Searching for the best lower bound from a fixed number of operators: 3 electrons in 3 orbitals of Si₅⁺ as a trigonal bipyramid with edges of 2.55 Å

Si₅⁺, as a trigonal bipyramid (apexes last) with edges of 2.55 Å. We keep 3 electrons in 3 localized ROHF/6-31G orbitals of the doublet, and freeze the other 66. Filled in the mean field: 1 = σ(Si4–Si1–Si5). Half filled: 2 = sp(Si1) − p(Si2) + p(Si3). Empty: 3 = σ*(Si1–Si4).

Let a_p and b_p remove an up and a down electron from orbital p, and E_pq = a_p†a_q + b_p†b_q. Then H = Σ h_pq E_pq + ½ Σ (pq|rs) (E_pq E_rs − δ_qr E_ps) is defined by these rounded integrals, with h_pq = h_qp and (pq|rs) = (qp|rs) = (rs|pq). Any others are set to zero. That can drop small repulsion integrals. With that and the rounding, this H is only a model of the active space. Energies are in millihartree.
h11 = −1160, h22 = −1073, h33 = −740, h13 = −74, h23 = 7
(11|11) = 320, (11|22) = 269, (11|33) = 264, (22|22) = 326, (22|33) = 224, (33|33) = 324
(12|12) = 15, (13|13) = 53, (23|23) = 14
(11|13) = 33, (11|23) = −2, (22|13) = 46, (22|23) = −11, (33|12) = −8, (33|13) = −31, (33|23) = 18
(12|13) = 4, (12|23) = 8, (13|23) = −14

E₀ is the lowest energy of this finite-basis H for N↑ = 2 up and N↓ = 1 down electrons. Write u_p = a_p†a_p and d_p = b_p†b_p for the occupations. ⟨H⟩ is linear in the moments, the expectation values of normal-ordered products, which make up the reduced density matrices (RDMs). As H is real, we can take the state to be real, so that a product and its adjoint have the same moment. Minimizing ⟨H⟩ over all values of the moments that meet a chosen set of necessary conditions is a semidefinite program, and gives a lower bound (the variational 2-RDM method, or bootstrap).

The N-representability conditions that we impose are:
- Sum rules: ⟨(N↑ − 2)X⟩ = ⟨(N↓ − 1)X⟩ = 0, where X is 1, a_p†a_q or b_p†b_q.
- Box bounds: a product of occupations has a moment between 0 and 1, and any other moment is within ±0.5.
- ⟨A†A⟩ ≥ 0 for each single operator A that is a product of one or two creators or annihilators.
- The square O†O has ⟨O†O⟩ ≥ 0 for every real combination O of the operators in a chosen basis, so that their moment matrix ⟨A†B⟩ is positive semidefinite. It has a block for each way of changing N↑ and N↓: a†a (with b†b and 1), a†b, b†a, aa, ba, bb, a†a†, a†b†, b†b†, a, b, a† and b†. Complete blocks give the P (pair), Q (hole pair) and G (particle–hole) conditions.

This H is small enough to diagonalize, so we do that first. To make a trial state, we take the main kets of the exact lowest state, and optimize and round their amplitudes. This trial state, which we don't normalize, gives an upper bound. In its kets, pq creates the singlet pair a_p†b_q† + a_q†b_p†, pp creates a_p†b_p†, and a lone p creates a_p†.
ψ = 500|11 2⟩ − 37|33 2⟩ + 15|23 1⟩ − 11|33 1⟩ + 9|22 1⟩ + 4|22 3⟩ + 3|11 3⟩
Its energy is U ≈ −2554.624, and its correlation energy, counted from its first ket, is 4.6. The orbitals hold 1.99, 1.00 and 0.01 electrons. By the gap we mean U minus the lower bound, and by a gain or loss a rise or fall of the lower bound. We also solve with complete blocks beforehand, and use that bound and E₀ to judge our progress and decide when to stop.

We start with the operators that act only within orbitals {1, 3} or {2}:
Complete blocks: a, b, a†, b†
Block a†a: all but a1†a2, a2†a1, a2†a3, a3†a2, b1†b2, b2†b1, b2†b3 and b3†b2
Block a†b: a1†b1, a1†b3, a2†b2, a3†b1, a3†b3
Block b†a: b1†a1, b1†a3, b2†a2, b3†a1, b3†a3
Block aa: a3a1
Block ba: b1a1, b3a1, b2a2, b1a3, b3a3
Block bb: b3b1
Block a†a†: a1†a3†
Block a†b†: a1†b1†, a1†b3†, a2†b2†, a3†b1†, a3†b3†
Block b†b†: b1†b3†
The bound is then −2700.3.

We may add 8 operators, and want the smallest gap. We first choose them greedily. At each step we look for single operators or small groups that would rule out the current minimizer, and shortlist them, mainly by cheap estimates that use ψ. We try each candidate by solving again, and keep the one that raises the bound most per operator. Those that we show or work through are picked afterwards: the winner, and a sample that favours large gains and violations. Choices are made before rounding, and ties or very near ties are broken arbitrarily. Gains, losses and computed bounds follow from the rounded gaps, so a very small gain or loss shows as zero. Moments, matrix entries, weights and other diagnostics are each rounded from unrounded values, so they can disagree in the last digits, or show as zero when small. Numbers are computed in floating point unless they are called proved. Proved bounds are rounded outwards, and the windows between them come from the printed numbers, as do percentages. By the minimizer we mean the optimal moments, taken near their analytic centre if they aren't unique.

The dual solution is a certificate: it writes ⟨H⟩ as the bound plus nonnegative terms, such as weighted squares. A term's slack is its value in ψ, so the slacks add up to the gap and show where the bound, or ψ, falls short. In a tight certificate, an operator's square can therefore have a large weight only if the operator nearly annihilates ψ. A certificate's split into squares isn't unique, so squares that we quote in different places can come from different splits.

Step 1. The gap is 145.7. We try 27 candidates, and show 10.
Terms with most slack, taking at most one from each block: 40(0.5 + ⟨u3b2†b3⟩) has 20; 40(0.5 + ⟨d3a2†a3⟩) has 20.
(a) The minimizer has ⟨a1†b2†b3a3⟩ = 0.5 (0.00 in ψ; coefficient −28 in ⟨H⟩, counting every term with this moment), ⟨u3⟩ = 0.01, ⟨d2⟩ = 0.00, ⟨u1u3⟩ = 0.00 and ⟨d2d3⟩ = 0. For O = a1†a3 − b3†b2,
⟨O†O⟩ = [⟨u3⟩ − ⟨u1u3⟩] + [⟨d2⟩ − ⟨d2d3⟩] − 2⟨a1†b2†b3a3⟩ = 0.01 + 0.00 − 1.00 = −0.99, against less than 0.01 in ψ.
Adding b3†b2 would constrain ⟨u3b2†b3⟩, ⟨a1†b3†b2a3⟩, ⟨a1†b2†b3a3⟩ and ⟨u2b2†b3⟩, whose box-bound terms have slack 20 + 14 + 14 + 9 = 57. It gains 56.8.
(b) The minimizer has ⟨a1†b2†b1a3⟩ = −0.5 (0.00 in ψ; coefficient 8 in ⟨H⟩), ⟨d1⟩ = 0.99, ⟨u1d1⟩ = 0.99 and ⟨u3d2⟩ = 0.00. For O = a1†b1 − a3†b2,
⟨O†O⟩ = [⟨d1⟩ − ⟨u1d1⟩] + [⟨d2⟩ − ⟨u3d2⟩] + 2⟨a1†b2†b1a3⟩ = 0.00 + 0.00 − 1.00 = −1.00, against less than 0.01 in ψ.
Adding a3†b2 would constrain ⟨u3b2†b3⟩, ⟨a1†b2†b3a3⟩, ⟨d2a2†a3⟩, ⟨u3b1†b2⟩ and ⟨a1†b2†b1a3⟩, whose box-bound terms have slack 20 + 14 + 9 + 8 + 4 = 55. It gains 51.3.
(c) The minimizer has ⟨d2a2†a3⟩ = 0.5 (0.00 in ψ; coefficient −22 in ⟨H⟩) and ⟨u2u3⟩ = 0.01. For O = a2†a3 − d2,
⟨O†O⟩ = [⟨u3⟩ − ⟨u2u3⟩] + ⟨d2⟩ − 2⟨d2a2†a3⟩ = 0.00 + 0.00 − 1.00 = −1.00, against less than 0.01 in ψ.
Adding a2†a3 would constrain ⟨d3a2†a3⟩, ⟨a2†b3†b1a3⟩, ⟨a2†b1†b3a3⟩ and ⟨d2a2†a3⟩, whose box-bound terms have slack 20 + 14 + 13 + 9 = 56. It gains 55.6.
Gains from other candidates: a2†a1 → 16.0; b2†b3 → 56.3; a2†b3 → 54.7; b3a2 → 54.6; b2a3 → 54.9; a2†b1† → 16.4; a2†b3† → 47.9.
We keep b3†b2.

In tables, O combines the new operators, and perhaps some already in the basis, so that its square has a negative average at the minimizer.

Step 2. The gap is 88.9. We try 26 candidates, and show 8.
Slack in each block or other part of the certificate, leaving out any that rounds to zero: box bounds 89.
Terms with most slack: 40(0.5 + ⟨d3a2†a3⟩) has 20; 28(0.5 − ⟨a2†b3†b1a3⟩) has 14.
The off-diagonal moments that lower the minimizer's energy most, relative to ψ, are ⟨d3a2†a3⟩ = −0.5 (0.00 in ψ; coefficient 36 in ⟨H⟩), ⟨a2†b3†b1a3⟩ = 0.5 (0.00 in ψ; coefficient −28 in ⟨H⟩), ⟨a2†b1†b3a3⟩ = 0.5 (0.02 in ψ; coefficient −28 in ⟨H⟩) and ⟨d2a2†a3⟩ = 0.5 (0.00 in ψ; coefficient −22 in ⟨H⟩).
The minimizer has ⟨d2a2†a3⟩ = 0.5 (0.00 in ψ; coefficient −22 in ⟨H⟩), ⟨a2†b1†b3a3⟩ = 0.5 (0.02 in ψ; coefficient −28 in ⟨H⟩), ⟨u2⟩ = 1.00, ⟨d2⟩ = 0.01, ⟨d3⟩ = 0.01, ⟨u2u3⟩ = 0.00, ⟨d1d3⟩ = 0 and ⟨d2b1†b3⟩ = 0. For O = b1†b3 + d2 − 0.7 a3†a2,
⟨O†O⟩ = [⟨d3⟩ − ⟨d1d3⟩] + ⟨d2⟩ + 0.49[⟨u2⟩ − ⟨u2u3⟩] + 2⟨d2b1†b3⟩ − 1.4⟨a2†b1†b3a3⟩ − 1.4⟨d2a2†a3⟩ = 0.01 + 0.01 + 0.49 + 0.00 − 0.70 − 0.70 = −0.89, against 0.46 in ψ.
Adding a3†a2 would constrain ⟨d3a2†a3⟩, ⟨a2†b3†b1a3⟩, ⟨a2†b1†b3a3⟩ and ⟨d2a2†a3⟩, whose box-bound terms have slack 20 + 14 + 13 + 9 = 56. It gains 39.6.
Other candidates:
add | O | ⟨O†O⟩ | in ψ | gain
a2†a3 | a2†a3 − d2 | −1.0 | <0.01 | 55.0
a3†b2 | a1†b1 − a3†b2 | −1.0 | <0.01 | 18.8
b1†a2 | b1†a2 + b3†a3 | −1.0 | 0.01 | 17.3
b2a1 | b2a1 + b1a3 | −1.0 | <0.01 | 4.0
b3a2 | b3a2 − b1a3 | −1.0 | 0.01 | 45.5
a2†b1† | a1†b3† + a2†b1† | −1.0 | <0.01 | 15.8
a2†b3† | a1†b3† − a2†b3† | −1.0 | <0.01 | 36.8
We keep a2†a3. Since a2†a3 takes an electron from the nearly empty σ*(Si1–Si4), it nearly annihilates ψ, and its square averages to only 0.0014 there. The new certificate has a2†a3 in the square of a2†a3 + 0.22 d3 − 0.11 b1†b3 − 0.29 + …, with weight 133, and its cross terms with a2†a3 supply all of the coefficient −28 of ⟨a2†b3†b1a3⟩ in ⟨H⟩.

Step 3. The gap is 33.9. We try 22 candidates, and show 8.
Terms with most slack: 16(0.5 − ⟨u3b1†b2⟩) has 8; 16(0.5 − ⟨d3a1†a2⟩) has 8; 8.0(0.5 + ⟨a1†b1†b3a2⟩) has 4.0.
Off the diagonal, the energy is lowered most by ⟨u3b1†b2⟩ = 0.5 (0.00 in ψ; coefficient −16 in ⟨H⟩), ⟨d3a1†a2⟩ = 0.5 (0.00 in ψ; coefficient −16 in ⟨H⟩) and ⟨a1†b1†b3a2⟩ = −0.5 (0.00 in ψ; coefficient 8 in ⟨H⟩).
The minimizer has ⟨a1†b3†b1a2⟩ = −0.5 (0.00 in ψ; coefficient 8 in ⟨H⟩), ⟨d1⟩ = 0.98, ⟨d3⟩ = 0.01, ⟨u1d1⟩ = 0.98 and ⟨u2d3⟩ = 0.01. For O = a1†b1 − a2†b3,
⟨O†O⟩ = [⟨d1⟩ − ⟨u1d1⟩] + [⟨d3⟩ − ⟨u2d3⟩] + 2⟨a1†b3†b1a2⟩ = 0.00 + 0.00 − 1.00 = −1.00, against less than 0.01 in ψ.
Adding a2†b3 would constrain ⟨d3a1†a2⟩ and ⟨a1†b3†b1a2⟩, whose box-bound terms have slack 8.0 + 4.0 = 12.0. It gains 13.5.
Other candidates:
add | O | ⟨O†O⟩ | in ψ | gain
a1†a2 | a1†a2 + b1†b3 | −1.0 | 0.01 | 16.3
a2†a1 | a2†a1 + b1†b3 | −1.0 | 0.01 | 15.9
a1†b2 | a1†b1 − a1†b2 | −0.50 | <0.001 | 4.7
b2†a3 | b1†a1 − b2†a3 | −1.0 | 0.01 | 11.9
b3†a2 | b1†a1 − 0.4 b3†a2 | −0.23 | 0.16 | 4.1
b2a3 | b1a3 − b2a3 | −1.0 | <0.01 | 12.2
a2†b3† | a1†b1† + a2†b3† | −1.0 | 0.01 | 11.9
We keep a1†a2. Since a1†a2 puts an electron into the nearly full σ(Si4–Si1–Si5), it nearly annihilates ψ, and its square averages to only 0.0055 there. The new certificate has a1†a2 in the square of a1†a2 − 0.51 u1 − 0.05 d3 + 0.51 + …, with weight 173, and its cross terms with a1†a2 supply all of the coefficient −16 of ⟨d3a1†a2⟩ in ⟨H⟩.

Step 4. The gap is 17.60. We try 21 candidates, and show 7.
Terms with most slack: 16(0.5 − ⟨u3b1†b2⟩) has 8.0; 8.0(0.5 + ⟨a1†b2†b1a3⟩) has 4.0.
Off the diagonal, the energy is lowered most by ⟨u3b1†b2⟩ = 0.5 (0.00 in ψ; coefficient −16 in ⟨H⟩), ⟨a1†b2†b1a3⟩ = −0.5 (0.00 in ψ; coefficient 8 in ⟨H⟩), ⟨a1†b1†b2a3⟩ = −0.5 (−0.01 in ψ; coefficient 8 in ⟨H⟩) and ⟨a1†b3†b2a3⟩ = 0.07 (0.00 in ψ; coefficient −28 in ⟨H⟩).
The minimizer has ⟨u3b1†b2⟩ = 0.5 (0.00 in ψ; coefficient −16 in ⟨H⟩), ⟨u3d1⟩ = 0.00 and ⟨u3d2⟩ = 0.01. For O = b1a3 − b2a3,
⟨O†O⟩ = ⟨u3d1⟩ + ⟨u3d2⟩ − 2⟨u3b1†b2⟩ = 0.00 + 0.01 − 1.00 = −0.99, against less than 0.01 in ψ.
Adding b2a3 would constrain ⟨u3b1†b2⟩ and ⟨a1†b1†b2a3⟩, whose box-bound terms have slack 8.0 + 3.9 = 11.9. It gains 12.72.
Other candidates:
add | O | ⟨O†O⟩ | in ψ | gain
b1†b2 | a1†a3 + b1†b2 | −1.0 | 0.01 | 15.72
b2†b1 | a1†a3 − u3 + 0.7 b2†b1 | −0.90 | 0.49 | 13.04
a3†b2 | a1†b1 − a3†b2 | −1.0 | <0.01 | 10.63
b2†a3 | b1†a3 + b2†a3 | −1.0 | 0.01 | 11.94
b2a1 | b2a1 + b1a3 | −1.0 | <0.01 | 4.00
a1†b2† | a1†b2† + a3†b1† | −1.0 | 0.01 | 4.01
We keep b1†b2.

If a square averages to −v at the minimizer, forcing it up to zero should raise the bound by about kv²/2, where k is its stiffness. A new operator often gains more than that, since it allows other squares too. One extra solve gives the stiffness of every square: 1/k = gᵀ(∇²Φ)⁻¹g, where g is the gradient of that average with respect to the independent moments, and Φ = −μ Σ log det is the interior-point solver's barrier, summed over the blocks and scalar inequalities, at the central path's point with μ = gap/200. These estimates can be a poor guide, so we leave them out at steps where box bounds account for much of the gap, and out of a step's table, or its set of worked examples, if that has an estimate far above the gap.

Step 5. The gap is 1.879. We try 20 candidates, and show 9.
Terms with most slack: the square of a1†a2 − 0.56 u3 − 0.53 a2†a3 + 0.61 + … with weight 123 has 0.66; the square of a2†b2 − 0.38 a3†b3 + 0.32 a1†b3 + 0.2 a1†b1 + … with weight 49 has 0.21; the square of b3a3 − 0.28 b3a1 + 0.1 b1a3 + 0.06 b2a2 + … with weight 239 has 0.17.
(a) The minimizer has ⟨a2†b1†b3a3⟩ = 0.10 (0.02 in ψ; coefficient −28 in ⟨H⟩) and ⟨a2†b1†b2a3⟩ = −0.10 (−0.03 in ψ; coefficient 16 in ⟨H⟩). For A = b1†a3, B = b2†a2 and C = b3†a2,
⟨A†A⟩ = ⟨u3⟩ − ⟨u3d1⟩ = 0.0133
⟨A†B⟩ = −⟨a2†b1†b2a3⟩ = 0.097, ⟨B†B⟩ = ⟨u2⟩ − ⟨u2d2⟩ = 0.98
⟨A†C⟩ = −⟨a2†b1†b3a3⟩ = −0.099, ⟨B†C⟩ = −⟨u2b2†b3⟩ = −0.01, ⟨C†C⟩ = ⟨u2⟩ − ⟨u2d3⟩ = 0.98
So O = A − 0.1B + 0.1C has ⟨O†O⟩ = −0.0061, against 0.016 in ψ.
Adding b3†a2 would give the enlarged matrix the lowest eigenvalue −0.0089, whose eigenvector's square has stiffness 17000, which suggests a gain of 0.67. It gains 0.688.
(b) The minimizer has ⟨a1†b3†b2a3⟩ = 0.071 (0.00 in ψ; coefficient −28 in ⟨H⟩), ⟨u3⟩ = 0.01, ⟨d3⟩ = 0.01, ⟨u1u3⟩ = 0.01 and ⟨d2d3⟩ = 0. For O = a1†a3 − b2†b3,
⟨O†O⟩ = [⟨u3⟩ − ⟨u1u3⟩] + [⟨d3⟩ − ⟨d2d3⟩] − 2⟨a1†b3†b2a3⟩ = 0.000 + 0.010 − 0.142 = −0.132, against 0.012 in ψ.
Adding b2†b3 would give eigenvalue −0.069 and stiffness 180, so we expect 0.43. It gains 0.862.
(c) The minimizer has ⟨a2†b1†b3a3⟩ = 0.099 (0.02 in ψ; coefficient −28 in ⟨H⟩), ⟨d1⟩ = 0.98, ⟨d3⟩ = 0.006, ⟨u2d3⟩ = 0.006 and ⟨u3d1⟩ = 0.00. For O = a2†b3 + 0.1 a3†b1,
⟨O†O⟩ = [⟨d3⟩ − ⟨u2d3⟩] + 0.01[⟨d1⟩ − ⟨u3d1⟩] − 0.2⟨a2†b1†b3a3⟩ = 0.0000 + 0.0098 − 0.0198 = −0.0100, against 0.0060 in ψ.
Adding a2†b3 would give eigenvalue −0.014 and stiffness 6800, so we expect 0.67. It gains 1.445.
Gains from other candidates: a2†a1 → 0.174; a3†a2 → 0.857; b2†b1 → 0.873; a1†b2 → 1.184; b1a2 → 1.232; a2†b1† → 0.152.
We keep a2†b3. To see why a2†b3 and a3†b1 go together, note that a2†b3|33 1⟩ = a3†b1|11 2⟩. These kets have amplitudes −11 and 500 in ψ, so they cancel in a2†b3 + 0.022 a3†b1. Its square averages to 0 in ψ, against 0.00048 for a2†b3 alone. The new certificate has a2†b3 in the square of a2†b3 − 0.2 a1†b1 − 0.1 a1†b3 + 0.04 a3†b1 + …, with weight 337, and its cross terms with a2†b3 supply −25 of the coefficient −28 of ⟨a2†b1†b3a3⟩ in ⟨H⟩.

Step 6. The gap is 0.434. We try 18 candidates, and show 10.
Slack by part: single operators 0.008, a†a 0.364, a†b 0.049, ba 0.001, a†b† 0.012.
(a) The minimizer has ⟨a1†b3†b2a3⟩ = 0.05 (0.00 in ψ; coefficient −28 in ⟨H⟩). For A = a1†b3† and B = a3†b2†,
⟨A†A⟩ = 1 − ⟨u1⟩ − ⟨d3⟩ + ⟨u1d3⟩ = 0.0003
⟨A†B⟩ = ⟨a1†b3†b2a3⟩ = 0.051, ⟨B†B⟩ = 1 − ⟨u3⟩ − ⟨d2⟩ + ⟨u3d2⟩ = 0.98
So O = A − 0.05B has ⟨O†O⟩ = −0.0024, against 0.0025 in ψ.
Adding a3†b2† would give eigenvalue −0.0038 and stiffness 7600, so we expect 0.055. It gains 0.128.
(b) The minimizer has ⟨a1†b3†b2a3⟩ = 0.051 (0.00 in ψ; coefficient −28 in ⟨H⟩), ⟨d2⟩ = 0.01, ⟨d3⟩ = 0.01, ⟨u1d2⟩ = 0.01 and ⟨u3d3⟩ = 0.00. For O = a1†b2 + a3†b3,
⟨O†O⟩ = [⟨d2⟩ − ⟨u1d2⟩] + [⟨d3⟩ − ⟨u3d3⟩] − 2⟨a1†b3†b2a3⟩ = 0.000 + 0.010 − 0.102 = −0.092, against less than 0.001 in ψ.
Adding a1†b2 would give eigenvalue −0.051 and stiffness 130, so we expect 0.17. It gains 0.356.
(c) The minimizer has ⟨u1d1⟩ = 0.982 (0.992 in ψ) and ⟨u2d1⟩ = 0.983 (0.992 in ψ). For A = a1†b1†, B = a2†b1† and C = a3†b3†,
⟨A†A⟩ = 1 − ⟨u1⟩ − ⟨d1⟩ + ⟨u1d1⟩ = 0.0037
⟨A†B⟩ = −⟨a1†a2⟩ + ⟨d1a1†a2⟩ = −0.0037, ⟨B†B⟩ = 1 − ⟨u2⟩ − ⟨d1⟩ + ⟨u2d1⟩ = 0.0023
⟨A†C⟩ = ⟨a1†b1†b3a3⟩ = −0.061, ⟨B†C⟩ = ⟨a2†b1†b3a3⟩ = 0.032, ⟨C†C⟩ = 1 − ⟨u3⟩ − ⟨d3⟩ + ⟨u3d3⟩ = 0.99
So O = A + 0.7B + 0.04C has ⟨O†O⟩ = −0.0019, against 0.0012 in ψ.
Adding a2†b1† would give eigenvalue −0.0013 and stiffness 6400, so we expect 0.005. It gains 0.007.
Gains from other candidates: b2†b1 → 0.117; b2†b3 → 0.295; a2†b1 → 0.052; b2†a1 and b3†a2 → 0.068; b2a3 → 0.294; a1†b2† → 0.017; a2†b3† → 0.043.
We keep a1†b2.

With 6 operators added, the bound is −2554.702 and the gap is 0.078. We stop here, because the gap is already small enough. From now on we allow only 6 operators, instead of 8.

Later choices can make earlier ones redundant, so we next try swaps. We take out each of the added operators in turn, try up to 20 likely others in its place, and list the best of them. For up to seven rounds we make the best swap, unless it gains very little. After the first round, a table may show only the best swap and a random sample of the others.

Swap 1. The gap is 0.078.
take out | gap without it | put in | gap then
a1†a2 | 4.04 | a2†b1 | 0.022
a2†a3 | 23.16 | b1†a2 | 0.324
b1†b2 | 12.06 | b2†a3 | 0.099
b3†b2 | 14.07 | a3†b2 | 0.044
a1†b2 | 0.434 | b2†b3 | 0.139
a2†b3 | 0.695 | b1a2 | 0.113
Without a1†a2, the minimizer has ⟨a1†b1†b3a2⟩ = −0.5 (0.00 in ψ; coefficient 8 in ⟨H⟩), ⟨d1⟩ = 0.99, ⟨d3⟩ = 0.01, ⟨u1d3⟩ = 0.00 and ⟨u2d1⟩ = 0.99. For O = a1†b3 − a2†b1,
⟨O†O⟩ = [⟨d3⟩ − ⟨u1d3⟩] + [⟨d1⟩ − ⟨u2d1⟩] + 2⟨a1†b1†b3a2⟩ = 0.01 + 0.00 − 1.00 = −0.99, against 0.01 in ψ.
We swap a1†a2 for a2†b1.

Swap 2. The gap is 0.022.
Slack by part: a†a 0.019, a†b 0.003.
Terms with most slack: the square of u3 + 0.94 u1 + 0.87 b3†b2 − 1.72 + … with weight 63 has 0.019.
take out | gap without it | put in | gap then
a2†a3 | 1.524 | a3†b2 | 0.002
b1†b2 | 4.02 | a3†b2 | 0.002
b3†b2 | 13.99 | a3†b2 | 0.002
a1†b2 | 0.484 | b2†b3 | 0.113
a2†b3 | 5.32 | b1a2 | 0.075
Without a2†a3, the minimizer has ⟨d2a2†a3⟩ = 0.13 (0.00 in ψ; coefficient −22 in ⟨H⟩), ⟨d2⟩ = 0.00, ⟨u2d2⟩ = 0.00 and ⟨u3d2⟩ = 0.00. For O = a2†b2 + a3†b2,
⟨O†O⟩ = [⟨d2⟩ − ⟨u2d2⟩] + [⟨d2⟩ − ⟨u3d2⟩] − 2⟨d2a2†a3⟩ = 0.00 + 0.00 − 0.26 = −0.26, against less than 0.001 in ψ.
We swap a2†a3 for a3†b2.

Swap 3. The gap is 0.002.
Terms with most slack: the square of a1†b3 + 0.5 a2†b3 + 0.47 a3†b3 − 0.46 a2†b2 + … with weight 277 has 0.001.
take out | gap without it | put in | gap then
b1†b2 | 0.002 | – | –
b3†b2 | 0.002 | – | –
a1†b2 | 0.498 | b2†b3 | 0.092
a2†b1 | 18.11 | a2†b3† | 0.002
a2†b3 | 23.03 | a2†b1† | 1.367
a3†b2 | 1.524 | a2†a3 | 0.022
These swaps would gain very little, if anything, so we stop.

A greedy search favours the blocks that it has already opened. So for each block that lacks more than 3 operators at the start, we also try filling it first, and using the others only once it stops gaining. In both stages we undo any last steps that gain little per operator. These are the operators picked, with the gap after each:
Block a†a first: b3†b2 → 88.9; a2†a3 → 33.9; a1†a2 → 17.60; b1†b2 → 1.879; b2†b1 → 1.006; a3†a2 → 0.419.
Block a†b first: a2†b3 → 91.0; a3†b2 → 39.8; a1†b2 → 21.12; a2†b1 → 0.002.
Block b†a first: b2†a3 → 94.6; b3†a2 → 61.7; b1†a2 → 41.6; b2†a1 → 24.00; a2†b3 → 4.97; b3†b2 → 1.610.
Block ba first: b2a3 → 90.8; b3a2 → 36.3; b2a1 → 18.20; b1a2 → 0.390; a2†b1 → 0.044; a2†b3 → 0.002.
Block a†b† first: a2†b3† → 97.8; a1†b2† → 62.2; a3†b2† → 28.32; a2†b1† → 5.18; a3†b2 → 1.093; a1†b2 → 0.297.
We also try a beam search, with a tighter shortlist. It extends each basis by only its most promising candidates, and keeps the best four such bases of each size, counting those with equal gaps as one. It picks these, with the gap after each: b2†b3 → 89.4; a2†a3 → 33.8; a2†a1 → 17.67; b1†b2 → 1.812; a3†b2 → 0.881; a2†b3 → 0.041.

We can also work downwards, by completing blocks and then repeatedly dropping the new operators that the certificate needs least, until few enough are left:
blocks completed | new operators | gap with them all | left after pruning | gap
a†a | 8 | 0.061 | a1†a2, a2†a3, a3†a2, b2†b1, b2†b3, b3†b2 | 3.73
all | 32 | 0.002 | a1†b2, a2†b1, a2†b3, a3†b2, a2†b1†, a3†b2† | 0.002

The best choice that we kept is b1†b2, b3†b2, a1†b2, a2†b1, a2†b3 and a3†b2, with a gap of 0.002 against the greedy 0.078. It has 4 operators in common with the greedy choice.

Completing every block, which gives all of P, Q and G, would leave a gap of 0.002. Adding the T1 and T2 conditions as well, ⟨O†O + OO†⟩ ≥ 0 for every cubic O, would leave 0.002.

For a proof in whole numbers, we take the conditions that we chose, and leave out operators or split blocks wherever that loses little. We then search for whole numbers near their sum-of-squares certificate for 40⟨H⟩, by lattice reduction and simulated annealing. Each Gram matrix Z below is given by its lower triangle. It is positive semidefinite, since in Gaussian elimination every pivot is positive, and so Σ Z_AB ⟨A†B⟩ ≥ 0.

a1†b3: 30334
a2†b3: 80 28424
a1†b2: 560 −320 16864
a3†b3: 2680 −760 560 12888
a1†b1: −2360 −160 −320 −2120 12376
a2†b2: −320 920 −240 −560 −600 11175
a2†b1: −160 −2880 −600 560 −240 −320 10964
a3†b2: 560 −560 −400 −240 −160 400 −320 3695
a3†b1: −2120 560 −160 200 120 −320 40 0 186
Pivots: 30334, 28424, 16850, 12616, 11899, 11078, 10619, 3627, 0.23

Sum rules: (N↑ − 2)(−26273 + 5087 u1 + 480 a1†a2 + 3040 a1†a3 + 5073 u2 − 480 a2†a3 + 3327 u3 + 10188 d1 − 640 b1†b2 − 2080 b1†b3 + 12552 d2 + 960 b2†b3 + 25848 d3) + (N↓ − 1)(−49550 + 14988 u1 − 480 a1†a2 + 2880 a1†a3 + 11536 u2 − 80 a2†a3 − 24443 d1 + 480 b1†b2 + 3040 b1†b3 − 24482 d2 − 480 b2†b3 − 26131 d3)
Subtract the averages of all these from 40⟨H⟩. For example, these coefficients of 40⟨H⟩ split as follows:
⟨b1†b3⟩: −5920 = −10080 (a†b) + 4160 (sum rules)
⟨u1b1†b3⟩: 2640 = 4720 (a†b) − 2080 (sum rules)
⟨a1†b1†b3a3⟩: 4240 = 4240 (a†b)
⟨u2b1†b3⟩: 3680 = 5760 (a†b) − 2080 (sum rules)
⟨a2†b1†b2a3⟩: 640 = 640 (a†b)
⟨a2†b1†b3a3⟩: −1120 = −1120 (a†b)
The remainder is −102096 − 52⟨u1⟩ − 38⟨u2⟩ + 26⟨u1u3⟩ + 84⟨u1d2⟩ + 58⟨u1d3⟩ + 127⟨u2d2⟩ + 558⟨u3d1⟩ + 103⟨u3d2⟩ + 59085⟨d1d2⟩ + 59014⟨d1d3⟩ + 59013⟨d2d3⟩, which by the box bounds is at least −102186.
So E₀ ≥ −102186/40. The computed bound was −2554.626, so this shorter proof gives up 0.024.

With the trial state, we have proved −2554.650 ≤ E₀ ≤ −2554.623, a window of 0.027, or 0.59% of ψ's correlation energy. Our earlier diagonalization gave E₀ ≈ −2554.625, so the lower bound is off by 0.025 and the upper by 0.002.